A strict-correlation bound on the ground state of two electrons hopping on 12 sites of a square lattice

A finite lattice model has two spin-polarized electrons, at most one per site. The sites are A (1,0), B (1,1), C (2,1), D (0,2), E (1,2), F (2,2), G (1,3), H (2,3), J (3,3), K (1,4), L (2,4), M (3,4):

    A
    B C
  D E F
    G H J
    K L M

The Coulomb pair energy 36/r is rounded to w = 36, 25, 18, 16, 13, 12, 11, 10, 9, 9, 8 at squared distances r² = 1, 2, 4, 5, 8, 9, 10, 13, 16, 17, 20. An attraction −w to each of J and L (−50 on the site itself) gives the rounded site energies v = A −19, B −24, C −28, D −24, E −32, F −43, G −43, H −72, J −75, K −52, L −75, M −72. With n_i counting the particles on site i, the Hamiltonian is Ĥ = T + Σ v_i n_i + W, where W is the total repulsion and T hops with amplitude −t = −5 along the bonds AB, BC, BE, CF, DE, EF, EG, FH, GH, GK, HJ, HL, JM, KL, LM. E₀ is its lowest eigenvalue.

Bounds are rounded outwards (lower ones down, upper ones up). Gaps come from the printed numbers.

The pair energies are
   B  C  D  E  F  G  H  J  K  L  M
A 36 25 16 18 16 12 11 10  9  9  8
B    36 25 36 25 18 16 13 12 11 10
C       16 25 36 16 18 16 11 12 11
D          36 18 25 16 11 16 13 10
E             36 36 25 16 18 16 13
F                25 36 25 16 18 16
G                   36 18 36 25 16
H                      36 25 36 25
J                         16 25 36
K                            36 18
L                               36

Upper bounds. Without hopping, the best configuration (list of occupied sites) is JL, with repulsion 25 and site energy −150, so E₀ ≤ −125. A trial vector from diagonalizing 66 states gives E₀ ≤ −131.91, with ⟨n⟩ = A 1×10⁻⁷, B 8×10⁻⁶, C 4×10⁻⁵, D 5×10⁻⁶, E 0.0004, F 0.003, G 0.01, H 0.12, J 0.87, K 0.09, L 0.81, M 0.11 (rounding makes them total 2.01). Gaps are relative to the 6.91 that hopping gains.

Lower bounds. For any potential u, Ĥ = (T + Σ (v_i + u_i) n_i) + (W − Σ u_i n_i). The first part describes free fermions, and is at least the sum of its lowest filled levels, which are rounded down here. The second is classical, and is at least its minimum over the 66 configurations.
1. Take u = 0. The filled levels sum to −84.19 − 75.54 = −159.73. The classical minimum is 8, at AM. So E₀ ≥ −151.73 (gap 287%).
2. Take u = −v, which leaves bare hopping. The filled levels sum to −14.28 − 10.28 = −24.56. The classical minimum is 25 − 150 = −125, at JL. So E₀ ≥ −149.56 (gap 255%).
3. Take the mean field of the trial occupations, Σ_{j≠i} w_ij ⟨n_j⟩, rounded and shifted: u = (0, 6, 9, 6, 14, 25, 26, 47, 11, 29, 15, 46). The filled levels sum to −65.69 − 61.57 = −127.26. The classical minimum is 25 − 93 = −68, at HM. So E₀ ≥ −195.26 (gap 917%).
4. Maximize over u, which is Kohn–Sham theory with the strictly correlated functional, and round: u = (0, 2, 3, 3, 6, 9, 9, 18, 16, 9, 18, 16). The filled levels sum to −67.35 − 58.87 = −126.22. The classical minimum is 9 − 18 = −9, at AL (tied with 10 others). So E₀ ≥ −135.22 (gap 48%).

Before u is rounded, mixtures of the free ground states and of the classical minima share one density, A ≈0, B ≈0, C 0.0001, D ≈0, E 0.0005, F 0.01, G 0.01, H 0.20, J 0.78, K 0.07, L 0.71, M 0.22 (uncertified). The determinant of the filled levels is itself a trial state, with energy at most −130.6. The gap of 3.31 has two sources: the trial vector lies 1.04 above step 4's sum of levels and 2.27 above its classical minimum. Eight of the vector's likeliest configurations are
configuration | repulsion W | Σu | W − Σu above its minimum | probability
JL | 25 | 34 | 0 | 0.698
JK | 16 | 25 | 0 | 0.071
HJ | 36 | 34 | 11 | 0.057
LM | 36 | 34 | 11 | 0.055
HL | 36 | 36 | 9 | 0.051
JM | 36 | 32 | 13 | 0.036
KM | 18 | 25 | 2 | 0.011
GJ | 18 | 25 | 2 | 0.0079

Changing the hopping, with u optimized anew and each gap relative to that hopping's gain:
t | E₀ ≥, with u = 0 | E₀ ≥, best u | E₀ ≤ | gap
1 | −143.1 | −126.072 | −125.351 | 205%
2 | −145.0 | −128.06 | −126.34 | 128%
5 | −151.8 | −135.22 | −131.91 | 48%
8 | −159.4 | −143.45 | −139.63 | 26%
20 | −201.1 | −190.40 | −187.09 | 5.3%
80 | −486.6 | −479.27 | −475.93 | 0.95%